The one-dimensional soft-Coulomb model of H₅²⁺

Three electrons on a continuous line repel by w(r) = 1/√(r² + 2.25), in atomic units. Fixed nuclei of charges 1, 1, 1, 1 and 1 at x = −5.5, −2.5, 0, 1.5 and 5.5 attract each with v(x) = −1/√((x + 5.5)² + 2.25) − 1/√((x + 2.5)² + 2.25) − 1/√(x² + 2.25) − 1/√((x − 1.5)² + 2.25) − 1/√((x − 5.5)² + 2.25). E is the lowest doublet. Nuclear repulsion is not included.

Bounds, including those on v and orbital energies, are rounded outwards (lower ones down, upper ones up). Gaps come from the printed numbers.

Cutting the line at ±13 with Neumann conditions can only lower E, and v ≥ −0.424 outside. With one, two or three electrons out there, their repulsion dropped and the rest bounded as below, the energy is at least −2.941 − 0.424 = −3.365, −1.685 − 2 × 0.424 = −2.533 or −3 × 0.424 = −1.272. So a lower bound for |x| < 13 holds on the whole line, up to −3.365.

At the nuclei, v(−5.5) = −2/3 − 1/√11.25 − 1/√32.5 − 1/√51.25 − 1/√123.25 = −1.370, v(−2.5) = −1/√11.25 − 2/3 − 1/√8.5 − 1/√18.25 − 1/√66.25 = −1.665, v(0) = −1/√32.5 − 1/√8.5 − 2/3 − 1/√4.5 − 1/√32.5 = −1.832, v(1.5) = −1/√51.25 − 1/√18.25 − 1/√4.5 − 2/3 − 1/√18.25 = −1.746 and v(5.5) = −1/√123.25 − 1/√66.25 − 1/√32.5 − 1/√18.25 − 2/3 = −1.289. Inside the cuts, orbitals 1 to 4 have energies of at least −1.685, −1.451, −1.257, −1.121. Dropping w gives E ≥ −2 × 1.685 − 1.451 = −4.821.

A preliminary trial state gives E ≤ −3.81. Bazley's inequality w ≥ P[P(w + c)⁻¹P]⁻¹P − c holds for any projection P and shift c > 0. If P keeps the orbital products with energy under the cutoff −3.81 + 3c, all others stay at or above −3.81, and a finite matrix gives the bound. Projected singly, the pairs in the orbitals (1,1,2), even or odd under exchange, would trade means for harmonic means:
pair | number | ⟨w⟩ | 1/⟨1/(w + 0.02)⟩ − 0.02
(1,1) even | 1 | 0.479 | 0.429
(1,2) odd | 1.5 | 0.373 − 0.076 ≈ 0.297 | 0.265
(1,2) even | 0.5 | 0.373 + 0.076 ≈ 0.449 | 0.387
First order is about −4.821 + 0.479 + 1.5 × 0.297 + 0.5 × 0.449 ≈ −3.672. The cutoff −3.75 keeps 33 doublets and gives −3.815. The best trial state's main configurations in the first eight orbitals have these uncertified weights.
orbitals | energy | in that matrix's lowest state | in the best trial state
(1,1,2) | −2 × 1.685 − 1.451 = −4.821 | 0.6400 | 0.6243
(1,1,4) | −2 × 1.685 − 1.121 = −4.491 | 0.1526 | 0.1567
(1,2,3) | −1.685 − 1.451 − 1.257 = −4.393 | 0.1411 | 0.1467
(1,1,3) | −2 × 1.685 − 1.257 = −4.627 | 0.0327 | 0.0304
(1,3,4) | −1.685 − 1.257 − 1.121 = −4.063 | 0.0137 | 0.0169
(1,2,4) | −1.685 − 1.451 − 1.121 = −4.257 | 0.0049 | 0.0057
(2,2,4) | −2 × 1.451 − 1.121 = −4.023 | 0.0033 | 0.0040
all others | – | 0.0117 | 0.0153

Rayleigh–Ritz with walls at ±13 gives upper bounds, and gaps are relative to w's effect, 1.01.
c | cutoff | Neumann states | lower | upper | gap | time
0.02 | −3.75 | 33 | −3.8149 | −3.8071 | 0.77% | 40 ms
0.2 | −3.21 | 96 | −3.8118 | −3.8104 | 0.14% | 40 ms
0.5 | −2.31 | 360 | −3.81103 | −3.81079 | 0.024% | 0.10 s
1 | −0.81 | 1207 | −3.810889 | −3.810853 | 0.0036% | 0.80 s
So −3.810889 ≤ E ≤ −3.810853. Removing electrons in turn (the least spin is lowest, by Lieb–Mattis) leaves H₅³⁺ in [−2.94021, −2.94020], costing 0.870643 to 0.870689, then H₅⁴⁺ in [−1.68451, −1.68450], costing 1.25569 to 1.25571.

Moving the five nuclei gives:
spacings | nuclear repulsion | that plus E
2, 1.5, 0.5, 3 | 3.2926 | [−1.33821, −1.33798]
2.5, 2, 1, 3.5 | 2.7150 | [−1.46592, −1.46576]
3, 2.5, 1.5, 4 | 2.2841524 | [−1.526737, −1.526700]
3.5, 3, 2, 4.5 | 1.9592 | [−1.54700, −1.54684]
4.5, 4, 3, 5.5 | 1.5141 | [−1.52676, −1.52658]
So along this path the total has a local minimum between (3, 2.5, 1.5, 4) and (4.5, 4, 3, 5.5).